The equation of state of the Kondo lattice model on the frustrated diamond chain

Spin-½ electrons move on an infinite one-dimensional lattice with sites A, B and C in each cell. Each site i also has a localized spin ½, labelled i′. Each cell's bonds, with the far end's cell offset in brackets, are of two types:
  α (sides): A–B, A–C, B–A(1), C–A(1), with t = 1
  β (short diagonals): B–C, with t = 0.5
Coordination numbers are 4 for A, and 3 for B and C.

  H = −Σ_bonds t T_ij + Σ_sites J_K S_i·S_i′,

with T_ij = Σ_σ (c†_iσ c_jσ + h.c.), n_i = n_i↑ + n_i↓ and S_i the spin at i. Here J_K = −4. Let e(n) be the ground-state energy per site at n electrons per site. What do bounds on it prove about the chemical potential, the charge gap at n = 5/3 and phase separation?

Bounds are rounded outwards (lower ones down, upper ones up), the lines' intercepts down and trial values Φ up. Percentages come from the printed numbers.

Lower bounds come from Anderson's argument. In a symmetry-averaged state equivalent terms have equal means, so one cell of H − μ Σ n_i has the same mean as any cluster operator h with the same total coefficient for each type of term. That mean is at least the lowest level of h over all particle numbers. The equivalent sites are B ~ C. The coefficients are optimized on the sites A0 B0 C0, and then on A0 B0 C0 A1 B1, there with T_ij and S_i·S_j allowed on further pairs, in 5 s a point. Sites are named by position, so B1 is site B of cell 1. Upper bounds are from matrix-product states of bond dimension up to 56. The gap between the two is given relative to the energy that the upper bound gains over uncorrelated sites, filled at random so as to minimize just the on-site terms.

At n = 5/3, with sites numbered from 1 as listed, the coefficients on three sites, at μ = 2.39, round to
  h = −4(T_12 + T_13)/2 − 0.5 T_23 − 4 S_1·S_1′ − 8(S_2·S_2′ + S_3·S_3′)/2 − 2.39 n_1 − 4.78(n_2 + n_3)/2.
With 0, 1, 2, … electrons the lowest levels are about 0.00, −6.48, −11.66, −14.34, −15.532, −15.539, −14.34. The proved minimum gives e ≥ [−15.5395 + 2.39 × 5]/3 ≥ −1.197.

The table's other lower bounds, including all those on 5 sites, come from separate certificates that are not shown. Unless stated otherwise, what follows uses the better lower bound in each row. Each certificate holds at every density, as a line of slope μ below e(n).
n | lower bound, 3 sites | lower bound, 5 sites | upper bound | uncorrelated sites | gap | the better bound's line
1/6 | −0.682 | −0.682 | −0.634 | −0.167 | 10% | −0.001 − 4.089n
1/3 | −1.364 | −1.217 | −1.121 | −0.333 | 12% | −0.206 − 3.035n
2/3 | −2.293 | −1.839 | −1.698 | −0.667 | 14% | −1.506 − 0.5n
1 | −2.392 | −1.927 | −1.782 | −1.000 | 19% | −1.741 − 0.186n
4/3 | −1.991 | −1.617 | −1.475 | −0.667 | 18% | −3.275 + 1.243n
5/3 | −1.197 | −1.067 | −0.970 | −0.333 | 15% | −5.544 + 2.686n
11/6 | −0.599 | −0.599 | −0.551 | −0.167 | 13% | −7.179 + 3.589n
Exactly, e(0) = 0 and e(2) = 0.

Since e is convex, its slopes on either side of n lie between those of any chords to a lower and a higher density. The best chords give:
  n = 1/6: μ ≥ (−0.682 − 0)/(1/6) ≥ −4.10 and μ ≤ (−1.121 + 0.682)/(1/6) ≤ −2.63
  n = 1/3: μ ≥ (−1.217 + 0.634)/(1/6) ≥ −3.50 and μ ≤ (−1.698 + 1.217)/(1/3) ≤ −1.44
  n = 2/3: μ ≥ (−1.839 + 1.121)/(1/3) ≥ −2.16 and μ ≤ (−1.782 + 1.839)/(1/3) ≤ 0.18
  n = 1: μ ≥ (−1.927 + 1.698)/(1/3) ≥ −0.69 and μ ≤ (−1.475 + 1.927)/(1/3) ≤ 1.36
  n = 4/3: μ ≥ (−1.617 + 1.782)/(1/3) ≥ 0.49 and μ ≤ (−0.970 + 1.617)/(1/3) ≤ 1.95
  n = 5/3: μ ≥ (−1.067 + 1.475)/(1/3) ≥ 1.22 and μ ≤ (−0.551 + 1.067)/(1/6) ≤ 3.10
  n = 11/6: μ ≥ (−0.599 + 0.970)/(1/6) ≥ 2.22 and μ ≤ (0 + 0.599)/(1/6) ≤ 3.60
The charge gap at n = 5/3, the jump of the slope, is at most 3.10 − 1.22 = 1.88. Chords cannot show that it is positive.

If two densities coexist, e is linear between them. That rules out these pairs, and any that enclose them:
  0 and 1/3: mixed with weights 1/2 and 1/2, they have energy at least −0.609, but e(1/6) ≤ −0.634;
  1/6 and 2/3: mixed with weights 2/3 and 1/3, they have energy at least −1.068, but e(1/3) ≤ −1.121;
  1/3 and 1: mixed with weights 1/2 and 1/2, they have energy at least −1.572, but e(2/3) ≤ −1.698;
  2/3 and 4/3: mixed with weights 1/2 and 1/2, they have energy at least −1.728, but e(1) ≤ −1.782;
  4/3 and 11/6: mixed with weights 1/3 and 2/3, they have energy at least −0.939, but e(5/3) ≤ −0.970;
  5/3 and 2: mixed with weights 1/2 and 1/2, they have energy at least −0.534, but e(11/6) ≤ −0.551.

At a given μ the density minimizes e − μn. A line a + sn and a trial value Φ of e − μn then require a + (s − μ)n ≤ Φ.
  At μ = −2.5 the state with n = 1/3 reaches −0.287, so n ≥ (−0.287 + 0.001)/(−4.089 + 2.5) ≥ 0.17 and n ≤ (−0.287 + 1.506)/(−0.5 + 2.5) ≤ 0.61.
  At μ = −1 the state with n = 2/3 reaches −1.031, so n ≥ (−1.031 + 0.206)/(−3.035 + 1) ≥ 0.40 and n ≤ (−1.031 + 1.741)/(−0.186 + 1) ≤ 0.88.
  At μ = 0.5 the state with n = 1 reaches −2.282, so n ≥ (−2.282 + 1.741)/(−0.186 − 0.5) ≥ 0.78 and n ≤ (−2.282 + 3.275)/(1.243 − 0.5) ≤ 1.34.
  At μ = 2 the state with n = 5/3 reaches −4.303, so n ≥ (−4.303 + 3.275)/(1.243 − 2) ≥ 1.35 and n ≤ (−4.303 + 5.544)/(2.686 − 2) ≤ 1.81.